The transverse-field Ising model on an elongated triangular cupola, at Γ = 1

With Pauli matrices on 15 sites, H = C − Γ Σ Xᵢ and C = Σ J ZᵢZⱼ over 27 bonds:
J = −1 on the path 1–2–…–6, the path 7–8–…–12, 1–6, 1–7, 1–13, 2–8, 2–13, 3–9, 3–14, 4–10, 4–14, 5–11, 5–15, 6–12, 6–15, 7–12, 13–14, 13–15, 14–15
Bound the lowest energy E₀.

Bounds are rounded outwards (lower ones down, upper ones up), and the values g(b) are rounded down before they are summed. Errors come from the printed bounds.

C is least, −27, in 2 configurations, such as all up. So −27 − 15×1 = −42 ≤ E₀ ≤ −27. Give each site half of its bonds' energy, of size at most ½Σ|J|. Xᵢ anticommutes with that, so E₀ ≥ −6×√(1² + 1.5²) − 9×√(1² + 2²) ≥ −30.942.

No off-diagonal element is positive, so E₀ ≥ min Hψ/ψ over configurations, for any ψ > 0 (Barta). Take ψ = r^(C/2) with r = 0.658. If flipping site i raises C by 2bᵢ, then Hψ/ψ = Σ g(bᵢ) with g(b) = −b/2 − 0.658ᵇ, which is at least −2.188 at b = 4, −1.785 at 3, −1.433 at 2, −1.158 at 1, −1 at 0, −1.02 at −1, −1.31 at −2, −2.011 at −3, −3.335 at −4. The worst configuration at 8 of the 21 values of C:
C | configurations | down spins of the worst | Hψ/ψ
−27 | 2 | {} | 9g(4) + 6g(3) ≥ −30.402
−21 | 12 | {7} | 8g(4) + 3g(3) + g(2) + 2g(1) + g(−3) ≥ −28.619
−19 | 30 | {1} | 5g(4) + 5g(3) + 3g(2) + g(1) + g(−4) ≥ −28.657
−9 | 1048 | {7,9,11} | 6g(4) + 3g(2) + 3g(−1) + 3g(−3) ≥ −26.52
−3 | 4180 | {3,5,13} | 4g(3) + 2g(2) + 2g(1) + 4g(0) + 3g(−4) ≥ −26.327
5 | 3426 | {2,6,7,9,13} | g(4) + g(3) + 2g(2) + g(1) + 2g(0) + g(−1) + 2g(−2) + 3g(−3) + 2g(−4) ≥ −26.34
15 | 64 | {2,4,6,7,9,11} | 3g(2) + 3g(−2) + 6g(−3) + 3g(−4) ≥ −30.3
19 | 12 | {2,4,6,7,9,11,13} | 2g(0) + 4g(−2) + 6g(−3) + 3g(−4) ≥ −29.311
The other 13 values of C give at least −28.297, so Barta's bound is E₀ ≥ −30.402.

The eigenvector certifies −29.14168 ≤ E₀ ≤ −29.14167. It has mean X ≈ 0.29, and weight ≈ 0.73 on the 2 minima of C. Optimized Barta and Rayleigh bounds, with sizes counted after symmetry, and errors from that upper end relative to the 2.14167 that it gains below −27:
  log ψ ∝ C (1 parameter): −30.389 (58%) and −28.673 (22%)
  a weight per bond (7 parameters, 0.2 s): −30.143 (47%) and −28.694 (21%)
  + ZᵢZⱼ at distance 2 (14 parameters, 0.1 s): −29.364 (10%) and −29.049 (4.3%)
  + all ZᵢZⱼ (21 parameters, 0.2 s): −29.288 (6.8%) and −29.088 (2.5%)
  + any function of each bᵢ (26 parameters, 0.5 s): −29.174 (1.5%) and −29.129 (0.59%)
Minimizing ⟨H⟩ subject only to ⟨O†O⟩ ≥ 0 needs no enumeration. It gives −29.405 (12%; 66 moments) with O spanned by 1 and single Paulis, −29.405 (12%; 180 moments) with bond ZZ too and −29.152 (0.48%; 1421 moments, 3 s) with all bond strings.

The two simple lower bounds at other fields, each retuned:
Γ | anticommutation ≥ | r | Barta ≥ | E₀ ≤
0.25 | −27.27 | 0.44 | −27.22 | −27.13
3 | −52.58 | 0.8447 | −51.60 | −47.76
10 | −152.46 | 0.9504 | −151.98 | −150.69